Sobolev-type inequalities for a three-term power-law potential in five dimensions

(a) A particle in five dimensions has H = −∇² + V with V = r⁴/4 + r³/4 − 16/r (ħ²/2m = 1). E₀ is its lowest energy with angular momentum ℓ = 1. Bound E₀ from below by integrals over the classically allowed region.
(b) As in (a), with ℓ = 3.

Bounds are rounded outwards (lower ones down, upper ones up), and integrals are rounded up. Gaps and percentages come from the rounded numbers as printed.

(a) Writing ψ = rYf(r), with Y a spherical harmonic, makes f a radial function in 7 dimensions, with ∇²f = f″ + 6f′/r and weight r⁶.

On the line, a well −v binds with energy at most κ², where κ^(2p − 1) = Cₚ∫vᵖ, C₁ = 1/2, C₂ = 3/16 and C₃ = 5/36 (Keller's sharp form of Sobolev's inequality). In the variable ln r, H ≥ μ says that the well r²(μ − V) binds with κ ≤ 5/2. V increases, so for μ = V(R) it is enough that Cₚ∫r^(2p − 1)(μ − V)ᵖ dr over (0, R) is at most (5/2)^(2p − 1).

With r = Rs, μ − V = a(1 − s⁴) + b(1 − s³) + k(1/s − 1), where a = R⁴/4, b = R³/4 and k = 16/R. Let Iₚ = ∫r^(2p − 1)(μ − V)ᵖ over (0, R).

I₁ = R²(a/3 + 3b/10 + k/2) = R⁶/12 + 3R⁵/40 + 8R. At R = 0.6, with each term rounded up, that is at most 0.004 + 0.006 + 4.8 = 4.81, within the allowed 5, so E₀ ≥ (1/4)·0.6⁴ + (1/4)·0.6³ − 16/0.6 = −49838/1875 > −26.59.

I₂ = R⁴(a²/12 + 45ab/308 + 11ak/84 + 9b²/140 + 5bk/42 + k²/12) = R¹²/192 + 45R¹¹/4928 + 9R¹⁰/2240 + 11R⁷/21 + 10R⁶/21 + 64R²/3. At R = 1.6, with each term rounded up, that is at most 1.47 + 1.61 + 0.45 + 14.07 + 7.99 + 54.62 = 80.21, within the allowed 250/3, so E₀ ≥ (1/4)·1.6⁴ + (1/4)·1.6³ − 16/1.6 = −4586/625 > −7.34.

I₃ = R⁶(8a³/315 + 1532a²b/23205 + 68a²k/1365 + 179ab²/3120 + 23abk/260 + ak²/24 + b³/60 + 13b²k/330 + 4bk²/105 + k³/60) = R¹⁸/2520 + 383R¹⁷/371280 + 179R¹⁶/199680 + R¹⁵/3840 + 68R¹³/1365 + 23R¹²/260 + 13R¹¹/330 + 8R⁸/3 + 256R⁷/105 + 1024R³/15. At R = 1.68, with each term rounded up, that is at most 4.6 + 7 + 3.7 + 0.7 + 42.4 + 44.8 + 11.9 + 169.3 + 92.1 + 323.7 = 700.2, within the allowed 5625/8, so E₀ ≥ (1/4)·1.68⁴ + (1/4)·1.68³ − 16/1.68 > −6.35.

Upper bound. The mean energy of any trial state is at least E₀. The state f = e^(−ar) has ⟨rⁿ⁺¹⟩/⟨rⁿ⟩ = (n + 7)/(2a), and kinetic energy a². So ⟨H⟩ = a² + 315/(4a⁴) + 63/(4a³) − 16a/3, which has a minimum near a = 3.28, and a = 7/2 gives E₀ ≤ 49/4 + 180/343 + 18/49 − 56/3 = −22739/4116 < −5.52.

So −6.35 ≤ E₀ ≤ −5.52, a gap of 8.1% of the kinetic energy (10.2). Numerically (uncertified) E₀ ≈ −5.777. On the same scale the lower bounds −26.59, −7.34 and −6.35 miss it by 204%, 15% and 5.6%, and the upper by 2.5%.

(b) Writing ψ = r³Yf(r), with Y a spherical harmonic, makes f a radial function in 11 dimensions, with ∇²f = f″ + 10f′/r and weight r¹⁰.

In the variable ln r, H ≥ μ says that the well r²(μ − V) binds with κ ≤ 9/2. V increases, so for μ = V(R) it is enough that Cₚ∫r^(2p − 1)(μ − V)ᵖ dr over (0, R) is at most (9/2)^(2p − 1).

With r = Rs, μ − V = a(1 − s⁴) + b(1 − s³) + k(1/s − 1), where a = R⁴/4, b = R³/4 and k = 16/R.

I₁ = R²(a/3 + 3b/10 + k/2) = R⁶/12 + 3R⁵/40 + 8R. At R = 1, with each term rounded up, that is at most 0.084 + 0.075 + 8 = 8.159, within the allowed 9, so E₀ ≥ 1/4 + 1/4 − 16 = −31/2 = −15.5.

I₂ = R⁴(a²/12 + 45ab/308 + 11ak/84 + 9b²/140 + 5bk/42 + k²/12) = R¹²/192 + 45R¹¹/4928 + 9R¹⁰/2240 + 11R⁷/21 + 10R⁶/21 + 64R²/3. At R = 2.24, with each term rounded up, that is at most 83.2 + 65.1 + 12.8 + 148.3 + 60.2 + 107.1 = 476.7, within the allowed 486, so E₀ ≥ (1/4)·2.24⁴ + (1/4)·2.24³ − 16/2.24 > 1.961.

I₃ = R⁶(8a³/315 + 1532a²b/23205 + 68a²k/1365 + 179ab²/3120 + 23abk/260 + ak²/24 + b³/60 + 13b²k/330 + 4bk²/105 + k³/60) = R¹⁸/2520 + 383R¹⁷/371280 + 179R¹⁶/199680 + R¹⁵/3840 + 68R¹³/1365 + 23R¹²/260 + 13R¹¹/330 + 8R⁸/3 + 256R⁷/105 + 1024R³/15. At R = 2.32, with each term rounded up, that is at most 1505 + 1686 + 632 + 80 + 2811 + 2151 + 413 + 2239 + 882 + 853 = 13252, within the allowed 531441/40, so E₀ ≥ (1/4)·2.32⁴ + (1/4)·2.32³ − 16/2.32 > 3.467.

Upper bound. The state f = e^(−a²r²/2) has ⟨rⁿ⁺²⟩/⟨rⁿ⟩ = (n + 11)/(2a²) and ⟨r⟩ = 256/(63√π·a), and kinetic energy 11a²/2. So ⟨H⟩ = 11a²/2 + 143/(16a⁴) + 128/(21√π·a³) − 4096a/(315√π), which has a minimum near a = 1.43, and a = 17/12 gives E₀ ≤ 3179/288 + 185328/83521 + 73728/(34391√π) − 17408/(945√π) < 4.074.

So 3.467 ≤ E₀ ≤ 4.074, a gap of 5.4% of the kinetic energy (11.3). Numerically (uncertified) E₀ ≈ 4.0466. On the same scale the lower bounds −15.500, 1.961 and 3.467 miss it by 173%, 18% and 5.1%, and the upper by 0.24%.